Ground-state bootstrap of coupled anharmonic modes

On the whole of ℝ³, with ħ = 1, H = ½(p_x² + p_y² + p_z²) + V and
  V = −0.5(x² + y² + z²) + 0.5(x⁴ + y⁴ + z⁴) + 2yz + 0.5x²y² + 0.5x².
Bound the ground energy E₀ on both sides.

Bounds, including derived ones, are rounded outwards (lower ones down, upper ones up). Widths, growth factors and percentages come from the printed numbers, and keep two significant digits.

Expanded, V = 0.5x⁴ + 0.5x²y² + 0.5y⁴ + 0.5z⁴ − 0.5y² + 2yz − 0.5z². The ground state is invariant under x → −x and (y, z) → (−y, −z). The partial derivatives of V are
  V_x = 2x³ + xy²
  V_y = x²y + 2y³ − y + 2z
  V_z = 2z³ + 2y − z
Stationarity, ⟨[H, O]⟩ = 0, gives
  O = xp_x: ⟨p_x²⟩ = 2⟨x⁴⟩ + ⟨x²y²⟩
  O = yp_y: ⟨p_y²⟩ = ⟨x²y²⟩ + 2⟨y⁴⟩ − ⟨y²⟩ + 2⟨yz⟩
  O = zp_z: ⟨p_z²⟩ = 2⟨z⁴⟩ + 2⟨yz⟩ − ⟨z²⟩
  O = yp_z − zp_y: −⟨x²yz⟩ − 2⟨y³z⟩ + 2⟨yz³⟩ + 2⟨y²⟩ − 2⟨z²⟩ = 0
So E₀ = ⟨ε⟩, with ε = 1.5x⁴ + 1.5x²y² + 1.5y⁴ + 1.5z⁴ − y² + 4yz − z².

Every state has ⟨O†O⟩ ≥ 0, and the ground state also has ⟨O†[H, O]⟩ ≥ 0, as O cannot lower its energy. For O = ∂_x + W, with a polynomial W, these are ⟨P⟩ ≥ 0 and ⟨N⟩ ≥ 0, where
  P = xV_x + W² − W_x, N = ½V_xx − 2WV_x + 0.5|∇W|², and likewise in the other variables.

From below:
  O = ∂_x + 1.4x: P₁ = 2x⁴ + x²y² + 1.96x² − 1.4
  O = ∂_y + 1.1y + 0.9z: P₂ = x²y² + 2y⁴ + 0.21y² + 3.98yz + 0.81z² − 1.1
  O = ∂_z + 0.9y + 1.1z: P₃ = 2z⁴ + 0.81y² + 3.98yz + 0.21z² − 1.1
  ε − 0.5P₁ − 0.5P₂ − 0.5P₃ = 0.5x⁴ + 0.5x²y² + 0.5y⁴ + 0.5z⁴ − 0.98x² − 1.51y² + 0.02yz − 1.51z² + 1.8
This equals −0.6 + Σ vᵀGv, where the positive pivots of G's Gaussian elimination show that it is a sum of squares:
  v = (z², y², x², 1), G = [0.5, 0, 0, −0.761; 0, 0.5, 0.25, −0.7615; 0, 0.25, 0.5, −0.49; −0.761, −0.7615, −0.49, 2.4], pivots ≈ 0.50, 0.50, 0.38, 0.050
  v = (z, y), G = [0.012, 0.01; 0.01, 0.013], pivots ≈ 0.012, 0.0047
Hence E₀ ≥ −0.6.

From above:
  O = ∂_x + 2x: N₄ = −8x⁴ − 4x²y² + 3x² + 0.5y² + 2
  O = ∂_y + 1.9y + 0.3z: N₅ = −3.8x²y² − 0.6x²yz − 7.6y⁴ − 1.2y³z + 0.5x² + 6.8y² − 7yz − 1.2z² + 1.35
  O = ∂_z + 0.3y + 1.6z: N₆ = −1.2yz³ − 6.4z⁴ − 1.2y² − 5.8yz + 6.2z² + 0.825
  −ε − 0.26N₄ − 0.26N₅ − 0.29N₆ = 0.58x⁴ + 0.528x²y² + 0.156x²yz + 0.476y⁴ + 0.312y³z + 0.348yz³ + 0.356z⁴ − 0.91x² − 0.55y² − 0.498yz − 0.486z² − 1.11025
This equals −1.7 + vᵀGv:
  v = (z², yz, y², x², 1), G = [0.356, 0.174, −0.1, 0, −0.243; 0.174, 0.2, 0.156, 0.078, −0.249; −0.1, 0.156, 0.476, 0.264, −0.275; 0, 0.078, 0.264, 0.58, −0.455; −0.243, −0.249, −0.275, −0.455, 0.58975], pivots ≈ 0.36, 0.11, 0.083, 0.34, 0.010
Hence E₀ ≤ 1.7.

Give weight 1 to x, y and z and weight 2 to each momentum. Both conditions, for all O up to a total weight, and stationarity, for products of two such O, form a semidefinite program in the moments. Its least and greatest ⟨H⟩ bound E₀, and its duals are checked exactly. The width between the bounds is relative to the zero-point energy, E₀ − min V ≈ 3.05.

constraints | free moments | lower | upper | width | seconds
⟨V⟩ with position moments only | 13 | −2.2501 | none | — | 0.04
weight 2, without ⟨O†[H, O]⟩ ≥ 0 | 12 | −0.54 | none | — | 0.05
weight 2 (13 operators) | 12 | −0.54 | 1.59 | 0.70 | 0.07
weight 3 (32 operators) | 32 | 0.737 | 1.12 | 0.13 | 0.2
weight 4 (71 operators) | 65 | 0.7992 | 0.888 | 0.029 | 0.9
weight 5 (140 operators) | 129 | 0.801261 | 0.8049 | 0.0012 | 8
weight 6 (259 operators) | 225 | 0.8012987 | 0.8013039 | 1.7×10⁻⁶ | 99

Trial states give E₀ ≤ 1.00 (Hartree product) and E₀ ≤ 0.8013003 (24 oscillator states a variable). The bootstrap's upper bound passes the first at weight 4.

With constraints left out at weight 4, each bound's distance from the opposite end of the best interval, [0.8012987, 0.8013003], grows by the factor in brackets:

restriction | lower | upper
momenta appear in no product | 0.68 (×58) | 1.49 (×7.9)
no O above weight 2 mixes variables | 0.776 (×12) | 0.98 (×2.1)
⟨O†O⟩ only without momenta | 0.42 (×180) | 0.96 (×1.8)
⟨O†[H, O]⟩ ≥ 0 only to weight 3, stationarity kept | 0.737 (×31) | 1.12 (×3.7)
⟨O†O⟩ only to weight 3 | 0.777 (×12) | 0.93 (×1.5)

The same constraints bound other means. The further columns are uncertified.

mean of | certified at weight 4 | a loose optimum at weight 2, without ⟨O†[H, O]⟩ ≥ 0 | Hartree product state
x² | [0.3119, 0.3198] | 0.35 | 0.31
y² | [0.77, 0.93] | 1.39 | 0.94
z² | [0.82, 0.99] | 1.48 | 1.01
x²y² | [0.229, 0.271] | 0.48 | 0.29
yz | [−0.75, −0.57] | −1.18 | −0.72
x²z² | [0.254, 0.304] | 0.51 | 0.31
x⁴ | [0.271, 0.284] | 0.12 | 0.26
p_x² | [0.796, 0.815] | 0.72 | 0.82

O = y − 0.73z − 0.02x²y − 0.01x²z − 0.12y³ has zero mean, ⟨O[H, O]⟩ ≤ 0.5657 and ⟨O²⟩ ≥ 1.6353, so E₁ − E₀ ≤ 0.346 (diagonalization gives 0.266). A Gaussian with variances 0.3, 0.22 and 0.22, centred at (0, −0.85, 0.89), gives E₀ ≤ 1.059, above the best upper bound by 8.4% of the zero-point energy. The harmonic approximation min V + ½Σω, with min V ≈ −2.25 and ω ≈ 1.22, 2.45, 3.16, gives 1.165, which is provably too high.